Lattice gas on the trellis lattice, with V₁, V₂, V₂′ and V₃

The infinite trellis lattice has sites (0,0), (0,1), repeated with periods (2,0) and (1,2), with metric R² = x² + 3y². Each site has an occupation n = 0 or 1, and H = Σ V nᵢnⱼ, counting each pair once, with couplings labelled by symmetry class.

class | R² | example | pairs per site
1 | 3 | (0,0) to (0,1) | 1/2
2 | 4 | (1,−1) to (0,0) | 1
2′ | 4 | (0,0) to (2,0) | 1
3 | 7 | (0,0) to (2,1) | 1

Bound the least energy per site E₀ at each density θ from 0 to 1/2, for (V₁, V₂, V₂′, V₃) = (4, 1, −1, −3), (6, 4, 5, 4), (10, 11, 10, 8) and (8, 3, 6, 5).

With spatial averages θ = ⟨n⟩ and P = ⟨nᵢnⱼ⟩, the energy per site is E = (1/2)V₁P₁ + V₂P₂ + V₂′P₂′ + V₃P₃. An inequality that holds in every state of a small cluster can be averaged over all the cluster's symmetry images. That makes it a linear constraint on these moments in any configuration, periodic or not. Below, a, b, c, … are the values on a cluster's sites, in order, and brackets give the classes of their pairs. Coexisting domains of two structures attain the chord between their points (θ, E). Kanamori's method proves a chord to be E₀ by writing E minus the chord as a sum of nonnegative terms.

For (4, 1, −1, −3), E = 2P₁ + P₂ − P₂′ − 3P₃. A search of periodic cells suggests these structures, with moments (θ, P₁, P₂, P₂′, P₃):
I: the empty lattice; (0, 0, 0, 0, 0); E = 0
II: particles only at (0,0), (2,1), with periods (4,0), (2,4) (8-site cell); (1/4, 0, 0, 0, 1/4); E = −3/4
III: particles only where 2x − y ≡ 0, 3 mod 8 (4-site cell); (1/2, 0, 1/4, 0, 1/2); E = −5/4

On the pair a (0,0), b (2,1) [in class 3], L₁ = ⟨b(1−a)⟩ = θ − P₃ ≥ 0.
On the right triangle a (0,0), b (2,0), c (0,1) [ac in class 1; ab in 2′; bc in 3], the integer N = a−b+c has ⟨N⟩ = θ and ⟨N²⟩ = 3θ + 2P₁ − 2P₂′ − 2P₃, so N(N−1) ≥ 0 gives L₂ = θ + P₁ − P₂′ − P₃ ≥ 0.
Chord I–II is exact, as E + 3θ = 2L₁ + L₂ + P₁ + P₂ ≥ 0.
On a (0,0), b (0,1), c (2,1), d (−1,2), e (1,2), add these lines, whose means follow the arrows:
  a − (b + d + e) → −2θ
  2ce + bd + be → 4P₂
  bc + de → 2P₂′
  −2ac → −2P₃
  ad − ae → 0, in a further class 5, with R² = 13
Over 2⁵ states the least sum is −1, so L₃ = 1 − 2θ + 4P₂ + 2P₂′ − 2P₃ ≥ 0.
Chord II–III is exact, as E − (−2θ − 1/4) = L₁ + (3/2)L₂ + (1/4)L₃ + (1/2)P₁ ≥ 0.

So at chemical potential μ the ground state has θ = 1/4 for −3 < μ < −2. A linear program at fixed θ also bounds E₀, starting from the range that the one-site moment leaves each term alone (Fréchet's inequalities). The table gives its bound at the θ of II and III as larger clusters are admitted, and the worst gap there, relative to the 1 by which III beats a random arrangement with the same θ, which has E = −1/4.

θ | 1/4 | 1/2 | gap
each term alone (Fréchet) | −1 | −2 | 75%
plus L on ≤ 3 sites | −3/4 | −3/2 | 25%
plus L on ≤ 5 sites | −3/4 | −5/4 | 0

For (6, 4, 5, 4), E = 3P₁ + 4P₂ + 5P₂′ + 4P₃. The candidates are:
I: θ = 0, E = 0
IV: particles only where 2x − y ≡ 0 mod 8 (4-site cell); (1/4, 0, 0, 0, 0); E = 0
V: particles only where 2x − y ≡ 0, 1 mod 6 (6-site cell); (1/3, 0, 0, 0, 1/6); E = 2/3
VI: particles only where y ≡ 0 mod 2 (2-site cell); (1/2, 0, 0, 1/2, 0); E = 5/2

Chord I–IV is exact, as E = 3P₁ + 4P₂ + 5P₂′ + 4P₃ ≥ 0.
On the rectangle a (0,0), b (2,0), c (0,1), d (2,1) [ac, bd in 1; ab, cd in 2′; ad, bc in 3], N = a+b+c+d has ⟨N⟩ = 4θ and ⟨N²⟩ = 4θ + 4P₁ + 4P₂′ + 4P₃, so (N−1)(N−2) ≥ 0 gives L₄ = 1 − 4θ + 2P₁ + 2P₂′ + 2P₃ ≥ 0.
On a (0,0), b (2,0), c (0,1), d (2,1), e (−1,2), f (1,2), add:
  −(b + c + d + f) → −4θ
  bd → P₁
  ce + cf + df → 3P₂
  ab + cd + ef → 3P₂′
  ad + bc → 2P₃
  bf − ae → 0, in class 5
Over 2⁶ states the least sum is −1, so L₅ = 1 − 4θ + P₁ + 3P₂ + 3P₂′ + 2P₃ ≥ 0.
Chord IV–V is exact, as E − (8θ − 2) = L₄ + L₅ + P₂ ≥ 0.
On a (−1,−1), b (1,−1), c (−2,0), d (0,0), e (2,0), f (0,1), add:
  −(a + b + c + e + f) − 2d → −7θ
  df → P₁
  ac + ad + bd + be → 4P₂
  ab + cd + de → 3P₂′
  cf + ef → 2P₃
Over 2⁶ states the least sum is −2, so L₆ = 2 − 7θ + P₁ + 4P₂ + 3P₂′ + 2P₃ ≥ 0.
Chord V–VI is exact, as E − (11θ − 3) = L₄ + L₆ ≥ 0.
So θ = 1/4 for 0 < μ < 8 and θ = 1/3 for 8 < μ < 11. At θ = 1/2 the linear program's bound, with Fréchet's inequalities always kept, drops from 5/2 to 3/2 without L₄ and 2 without L₆. No other single L matters there.

For (10, 11, 10, 8), E = 5P₁ + 11P₂ + 10P₂′ + 8P₃. The candidates are:
I: θ = 0, E = 0
IV: θ = 1/4, E = 0
VII: particles only where 2x − 11y ≡ 0, 1, 4, 5, 21, 24, 29, 32 mod 48 (24-site cell); (1/3, 1/12, 0, 1/12, 0); E = 5/4
VI: θ = 1/2, E = 5

Chord I–IV is exact, as E = 5P₁ + 11P₂ + 10P₂′ + 8P₃ ≥ 0.
Chord IV–VII is exact, as E − (15θ − 15/4) = (5/4)L₄ + (5/2)L₅ + (7/2)P₂ + (1/2)P₃ ≥ 0.
Chord VII–VI is exact, as E − ((45/2)θ − 25/4) = (5/4)L₄ + (5/2)L₆ + P₂ + (1/2)P₃ ≥ 0.
So θ = 1/4 for 0 < μ < 15 and θ = 1/3 for 15 < μ < 45/2. At θ = 1/2 the linear program's bound drops from 5 to 33/8 without L₄ and 15/4 without L₆. No other single L matters there.

For (8, 3, 6, 5), E = 4P₁ + 3P₂ + 6P₂′ + 5P₃. The candidates are:
I: θ = 0, E = 0
IV: θ = 1/4, E = 0
V: θ = 1/3, E = 5/6
VIII: particles only where 2x − y ≡ 0, 7 mod 8 (4-site cell); (1/2, 1/2, 1/4, 0, 0); E = 11/4

Chord I–IV is exact, as E = 4P₁ + 3P₂ + 6P₂′ + 5P₃ ≥ 0.
Chord IV–V is exact, as E − (10θ − 5/2) = (3/2)L₄ + L₅ ≥ 0.
On a (0,0), b (2,0), c (−2,1), d (0,1), e (2,1), f (4,1), g (−1,2), k (1,2), l (3,2), add:
  −(a + b + c + f + g + k + l) − 2(d + e) → −11θ
  ad + be → 2P₁
  cg + dg + dk + ek + el + fl → 6P₂
  ab + cd + de + ef + gk + kl → 6P₂′
  ac + ae + bd + bf → 4P₃
Over 2⁹ states the least sum is −3, so L₇ = 3 − 11θ + 2P₁ + 6P₂ + 6P₂′ + 4P₃ ≥ 0.
Chord V–VIII is exact, as E − ((23/2)θ − 3) = (3/2)L₄ + (1/2)L₇ ≥ 0.
So θ = 1/4 for 0 < μ < 10 and θ = 1/3 for 10 < μ < 23/2. At θ = 1/2 the linear program's bound drops from 11/4 to 5/4 without L₄. No other single L matters there.

The searches whose results were kept took 0.3 s, with candidate clusters and inequalities already listed.